A particle in a wavy disc with the harmonics 2 and 3

A hard wall follows (0.6ρ cos t, ρ sin t), with ρ = 1 + 0.15 cos 2t + 0.1 cos 3t. Bound the lowest eigenvalue λ of the continuum −∇² inside.

Bounds, including those on the sums u and v, are rounded outwards (lower ones down, upper ones up). Percentages come from the printed bounds.

The area is 0.60975π, so Faber–Krahn gives λ ≥ 9.484. In polar coordinates, these two sums solve −∇²ψ = k²ψ exactly, for k = 3.11 and 3.21:

u = J₀(3.11r) + 0.11 J₁(3.11r) cos θ − 0.34 J₂(3.11r) cos 2θ + 0.46 J₃(3.11r) cos 3θ − 0.26 J₄(3.11r) cos 4θ − 1.4 J₅(3.11r) cos 5θ
v = J₀(3.21r) + 0.11 J₁(3.21r) cos θ − 0.25 J₂(3.21r) cos 2θ + 0.43 J₃(3.21r) cos 3θ − 0.41 J₄(3.21r) cos 4θ − J₅(3.21r) cos 5θ

Along the part of the wall that symmetry doesn't repeat, with each term rounded to three decimals and left out if that gives zero:

t | r, θ | u on the wall | v on the wall
0° | 0.750, 0.0° | 0.038 + 0.059 − 0.143 + 0.085 − 0.015 − 0.020 = 0.004 | −0.001 + 0.057 − 0.108 + 0.086 − 0.027 − 0.016 = −0.009
15° | 0.762, 24.1° | 0.018 + 0.053 − 0.097 + 0.027 + 0.002 + 0.011 = 0.014 | −0.021 + 0.051 − 0.073 + 0.027 + 0.003 + 0.009 = −0.004
30° | 0.775, 43.9° | −0.003 + 0.041 − 0.006 − 0.061 + 0.017 + 0.018 = 0.006 | −0.043 + 0.040 − 0.004 − 0.061 + 0.030 + 0.015 = −0.023
45° | 0.766, 59.0° | 0.011 + 0.030 + 0.069 − 0.090 + 0.009 − 0.009 = 0.020 | −0.028 + 0.029 + 0.052 − 0.090 + 0.016 − 0.008 = −0.029
60° | 0.756, 70.9° | 0.028 + 0.019 + 0.113 − 0.073 − 0.004 − 0.021 = 0.062 | −0.012 + 0.019 + 0.086 − 0.074 − 0.006 − 0.017 = −0.004
75° | 0.782, 80.9° | −0.014 + 0.009 + 0.141 − 0.043 − 0.014 − 0.017 = 0.062 | −0.054 + 0.009 + 0.106 − 0.043 − 0.025 − 0.014 = −0.021
90° | 0.850, 90.0° | −0.117 + 0.158 − 0.023 = 0.018 | −0.155 + 0.118 − 0.040 = −0.077
105° | 0.920, 99.1° | −0.210 − 0.007 + 0.155 + 0.060 − 0.024 + 0.035 = 0.009 | −0.244 − 0.006 + 0.115 + 0.060 − 0.042 + 0.029 = −0.088
120° | 0.939, 109.1° | −0.232 − 0.013 + 0.129 + 0.114 − 0.007 + 0.054 = 0.045 | −0.265 − 0.012 + 0.096 + 0.113 − 0.013 + 0.044 = −0.037
135° | 0.883, 121.0° | −0.162 − 0.024 + 0.076 + 0.121 + 0.015 + 0.018 = 0.044 | −0.199 − 0.023 + 0.056 + 0.120 + 0.025 + 0.014 = −0.007
150° | 0.775, 136.1° | −0.003 − 0.041 − 0.006 + 0.061 + 0.017 − 0.018 = 0.010 | −0.043 − 0.040 − 0.004 + 0.061 + 0.030 − 0.015 = −0.011
165° | 0.672, 155.9° | 0.172 − 0.057 − 0.085 − 0.020 + 0.001 − 0.006 = 0.005 | 0.134 − 0.056 − 0.065 − 0.020 + 0.002 − 0.005 = −0.010
180° | 0.630, 180.0° | 0.247 − 0.064 − 0.117 − 0.056 − 0.008 + 0.009 = 0.011 | 0.211 − 0.063 − 0.089 − 0.057 − 0.015 + 0.007 = −0.006

A fine grid with a bound on the second derivative proves u ≥ 0.0033 and v ≤ −0.0025 on the whole wall. As v(0) = 1, a nodal domain of v lies inside, so λ ≤ 3.21² = 10.3041. If u were negative somewhere inside, that nodal domain would have the level 3.11², and so by Faber–Krahn an area of at least 0.5979π. For r ≤ 0.15, |Jₘ(x)| ≤ (x/2)ᵐ/m! gives u ≥ J₀(0.4665) − 0.036 > 0. The remaining area 0.58725π is too small. So u is positive, and by Barta λ ≥ 3.11² = 9.6721. Linear programs for the coefficients, which must leave a margin for the gaps in the grid, give:

highest order | lower | upper | gap/upper | time
0 | 6.5 | 14.6 | 55% | 0.2 s
1 | 7.0 | 12.1 | 42% | 0.4 s
2 | 8.4 | 11.4 | 26% | 0.3 s
4 | 9.50 | 10.43 | 8.9% | 0.5 s
7 | 9.84 | 10.15 | 3.1% | 0.6 s
11 | 9.94 | 10.06 | 1.2% | 0.9 s
17 | 9.980 | 10.018 | 0.38% | 1.5 s

The best lower bound, 9.980, beats Faber–Krahn by 5.2%.